The saturation field of a Heisenberg magnet on an infinite decorated chain of three sites per cell

Site i has spin sᵢ and spin vector Sᵢ (ħ = 1). H is the sum of h over all shifts of the site numbers by multiples of 3. When −BΣᵢ Sᵢᶻ is added, the fully polarized state is a ground state exactly when B ≥ B*. Enclose B* for
  (a) h = S₁·S₂ + S₁·S₃ + S₁·S₅ + S₂·S₅ + S₂·S₆ + S₃·S₅, with spin 1/2 on site 1; 1 on sites 2 and 3
  (b) h = S₁·S₂ + S₁·S₃ + 2S₁·S₅ + S₂·S₅ + 2S₂·S₆ + S₃·S₅, with all spins 1/2
  (c) h = S₁·S₂ + 3S₁·S₃ + 3S₁·S₅ + 2S₂·S₅ + 2S₂·S₆ + 3S₃·S₅, with all spins 3/2
  (d) h = S₁·S₂ + S₁·S₃ + S₁·S₅ + S₂·S₅ + S₂·S₆ + S₃·S₅, with spin 1 on sites 1 and 2; 2 on site 3

Bounds are rounded outwards (lower ones down, upper ones up). Percentages come from the rounded numbers as printed.

(a) Put nᵢ = sᵢ − Sᵢᶻ ≥ 0 and let J be the couplings. Counted from the polarized state, the energy is Σ Jnᵢnⱼ + Σ (B − Σⱼ Jsⱼ)nᵢ plus the transverse exchange. With |A|² = A†A, that exchange is the cross part of W/2, where
  W = (1/4)|4S₁⁺ + S₃⁺|² + (1/3)|S₂⁺ + 3S₆⁺|² + (13/28)|2S₃⁺ + S₅⁺|² + (1/42)|3S₃⁺ + S₅⁺|² + |S₁⁺ + S₂⁺ + S₅⁺|² + translates.
The rest of W is Σ κᵢSᵢ⁻Sᵢ⁺, and Sᵢ⁻Sᵢ⁺ = nᵢ(2sᵢ + 1 − nᵢ) ≤ 2sᵢnᵢ. Both W and Σ Jnᵢnⱼ are nonnegative and can be dropped. So no number of flips lowers the energy once B ≥ Σⱼ Jsⱼ + κᵢsᵢ at every site:
site | Σⱼ Jsⱼ | κᵢ | field
1 | 3 | 4 + 1 = 5 | 11/2
2 | 5 | 1/3 + 13/28 + 1/42 + 1 + 1 = 79/28 | 219/28
3 | 5/2 | 1/4 + 3 + 13/7 + 3/14 = 149/28 | 219/28
So B* ≤ 219/28.

One magnon, made by Σ uᵢSᵢ⁻, lowers the energy if B < Σ Jsᵢsⱼ(uᵢ − uⱼ)²/Σ sᵢuᵢ². With u = (−1, 7, 3), changing sign from cell to cell,
  B* ≥ [(1/2)·8² + (1/2)·4² + (1/2)·6² + 14² + 2·10²]/[(1/2)·1² + 7² + 3²] = 908/117 ≥ 7.7606.

Hence 7.7606 ≤ B* ≤ 7.8215, a gap of 0.78% of the lower bound.

(b) Now
  W = (1/7)|S₂⁺ + 2S₆⁺|² + (4/7)|S₂⁺ + 3S₆⁺|² + (1/3)|2S₃⁺ + S₅⁺|² + |S₁⁺ + S₂⁺ + S₅⁺|² + (1/3)|3S₁⁺ + S₃⁺ + S₅⁺|² + translates.
It is enough that B reach these fields:
site | Σⱼ Jsⱼ | κᵢ | field
1 | 2 | 1 + 3 = 4 | 4
2 | 4 | 1/7 + 4/7 + 1/3 + 1 + 1 + 1/3 = 71/21 | 239/42
3 | 2 | 4/7 + 36/7 + 4/3 + 1/3 = 155/21 | 239/42
So B* ≤ 239/42.

With u = (1, 7, 3), changing sign from cell to cell,
  B* ≥ [(1/4)·6² + (1/4)·2² + (1/2)·8² + (1/4)·14² + (3/4)·10²]/[(1/2)·1² + (1/2)·7² + (1/2)·3²] = 332/59 ≥ 5.6271.

Hence 5.6271 ≤ B* ≤ 5.6905, a gap of 1.1% of the lower bound.

(c) Now
  W = |S₂⁺ + S₅⁺|² + (1/7)|S₂⁺ + 2S₆⁺|² + (4/7)|S₂⁺ + 3S₆⁺|² + (5/6)|2S₃⁺ + S₅⁺|² + |S₁⁺ + S₂⁺ + S₅⁺|² + (1/2)|2S₁⁺ + 2S₃⁺ + S₅⁺|² + (1/3)|3S₁⁺ + S₃⁺ + S₅⁺|² + translates.
It is enough that B reach these fields:
site | Σⱼ Jsⱼ | κᵢ | field
1 | 21/2 | 1 + 2 + 3 = 6 | 39/2
2 | 39/2 | 1 + 1 + 1/7 + 4/7 + 5/6 + 1 + 1 + 1/2 + 1/3 = 134/21 | 407/14
3 | 12 | 4/7 + 36/7 + 10/3 + 2 + 1/3 = 239/21 | 407/14
So B* ≤ 407/14.

With u = (0, 7, 3), changing sign from cell to cell,
  B* ≥ [9·7² + (27/4)·3² + (9/2)·14² + (45/4)·10²]/[(3/2)·7² + (3/2)·3²] = 3345/116 ≥ 28.8362.

Hence 28.8362 ≤ B* ≤ 29.0715, a gap of 0.82% of the lower bound.

(d) Now
  W = (1/4)|4S₁⁺ + S₃⁺|² + (2/7)|S₂⁺ + 2S₆⁺|² + (1/14)|2S₂⁺ + 3S₆⁺|² + (1/2)|2S₃⁺ + S₅⁺|² + |S₁⁺ + S₂⁺ + S₅⁺|² + translates.
It is enough that B reach these fields:
site | Σⱼ Jsⱼ | κᵢ | field
1 | 4 | 4 + 1 = 5 | 9
2 | 8 | 2/7 + 2/7 + 1/2 + 1 + 1 = 43/14 | 155/14
3 | 3 | 1/4 + 8/7 + 9/14 + 2 = 113/28 | 155/14
So B* ≤ 155/14.

With u = (−1, 8, 2), changing sign from cell to cell,
  B* ≥ [9² + 2·3² + 7² + 16² + 4·10²]/[1² + 8² + 2·2²] = 804/73 ≥ 11.0136.

Hence 11.0136 ≤ B* ≤ 11.0715, a gap of 0.53% of the lower bound.